Lower bounds from spin-reflection positivity for a C₁₁H₁₁ radical with one square in the Hubbard model

The molecule is C₁₁H₁₁, with the SMILES [CH2]C=C(C=C)C=CC1=CC=C1. Its 11 carbons, numbered in that order, have one π orbital each, and the 11 bonds are 1–2–3–4–5, 6–7–8–9–10–11, 3–6 and 8–11. The Hamiltonian is H = −t Σ hᵢⱼ + U Σ nᵢ↑nᵢ↓, where hᵢⱼ = Σσ (c†ᵢσ cⱼσ + h.c.) hops along a bond. Here t = 1 and U = 2, so energies are in units of t.

E(M) is the lowest energy of this finite lattice model with 11 π electrons and Sᶻ = M, that is, with total spin at least M. We certify these energies and the spin gap.

Bounds are rounded outwards (lower ones down, upper ones up), unless marked ≈. Differences and percentages come from the printed numbers, and errors marked < are rounded up.

Atoms 1, 3, 5, 7, 9 and 11 form one sublattice, against five in the other, and we start from half the difference, M = 1/2. Exchange particles and holes for the down spins, with a sign on one sublattice. A state becomes a 462×462 matrix W, indexed by the occupations a of six up electrons and b of six down holes. H acts as L(W) = TW + WT + D∘W, where T is the spinless hopping, ∘ multiplies entries, and D(a, b) = 12 − 2a·b. The cross term is minus a Gram matrix.

Replacing a Hermitian W by |W| can't raise that term and changes no other, so some lowest state has W₀ ⪰ 0 (Lieb). If W ≻ 0 and L(W) ⪰ eW, then E(1/2) tr(W₀W) = tr(W₀L(W)) ≥ e tr(W₀W). This matrix form of Barta's bound needs only 462×462 factorizations for 213,444 amplitudes. The Hückel levels are ±2.216, ±1.949, ±1.096, ±1, ±0.299 and 0. W = 1 has L(W) = 2T, so the lowest six give e ≈ 2×(−6.560) = −13.120. The best determinant found gives −8.06385 and a converged Lanczos vector −8.75379. Errors below are measured from the latter, as shares of the correlation energy between the two, 0.68994.

The matrix exp(−βT) is a projected spin-density-wave state, and multiplying its entries by exp(−gD), a Gutzwiller factor, keeps it positive. With tr W² = 1 and δ = 10⁻⁷ added to the diagonal, the largest e and the Rayleigh quotient bracket E(1/2) (a dash is below −100):

β | g = 0 | g = 0.05 | g = 0.1 | g = 0.2 | g = 0.3
0.3 | [−10.5, −5.5] | [−10.7, −5.1] | [−10.9, −4.8] | [−11.2, −4.1] | [−11.4, −3.5]
0.5 | [−9.64, −7.1] | [−9.8, −6.9] | [−10.0, −6.6] | [−10.4, −5.9] | [−10.7, −5.2]
0.7 | [−21, −7.86] | [−9.9, −7.78] | [−9.46, −7.6] | [−9.9, −7.1] | [−10.2, −6.4]
1.5 | [–, −8.09] | [−42, −8.34] | [−18.0, −8.49] | [−9.11, −8.48] | [−9.45, −8.13]
3 | [–, −7.92] | [−61, −8.25] | [−29, −8.48] | [−17.5, −8.65] | [−15.1, −8.45]
10 | [–, −7.87] | [–, −8.20] | [−75, −8.44] | [−89, −8.63] | [–, −8.46]

The best lower bound here, at β = 1.5 and g = 0.2, errs by 52%, and the best upper bound, at β = 3 and g = 0.2, by 15%. The latter state's own lower bound is worse than that of W = 1. Lanczos vectors grown from W = 1 needn't be positive, so δ is tuned for their lower bounds.

steps | least eigenvalue of W | δ | E(1/2) ≥ | error | E(1/2) ≤ | error
4 | −0.03 | 0.1 | −10.54 | 259% | −7.183 | 228%
8 | −0.01 | 0.1 | −9.45 | 101% | −8.532 | 32%
12 | −0.006 | 0.1 | −10.68 | 279% | −8.700 | 7.8%
16 | −0.007 | 0.3 | −11.14 | 346% | −8.739 | 2.1%
24 | −10⁻⁴ | 0.001 | −9.42 | 97% | −8.75364 | 0.022%
32 | −2×10⁻⁵ | 3×10⁻⁴ | −9.66 | 131% | −8.75379 | <0.002%

After 84 Lanczos steps, W's eigenvalues begin 0.883, 0.270, 0.186, 0.168 and 0.142, and six of the 462 are below 10⁻⁷. With δ = 10⁻⁹ it proves −8.75380 ≤ E(1/2) ≤ −8.75379, in 2.6 s. Other sectors go the same way.

M | size of W | free electrons | E(M) ≥ | E(M) ≤ | E(M) − E(M − 1)
1/2 | 462 | −13.120 | −8.7538 | −8.7537 | –
3/2 | 330 | −12.522 | −8.3307 | −8.3306 | [0.4230, 0.4232]
5/2 | 165 | −10.522 | −7.0390 | −7.0388 | [1.2916, 1.2919]
7/2 | 55 | −8.330 | −5.6313 | −5.6311 | [1.4075, 1.4079]
9/2 | 11 | −4.432 | −2.9783 | −2.9782 | [2.6528, 2.6531]
11/2 | 1 | 0.000 | 0.0000 | 0.0000 | [2.9782, 2.9783]

So the ground state is a doublet, and the lowest state of higher spin is 0.4230 to 0.4232 above it, against 0.598 for free electrons.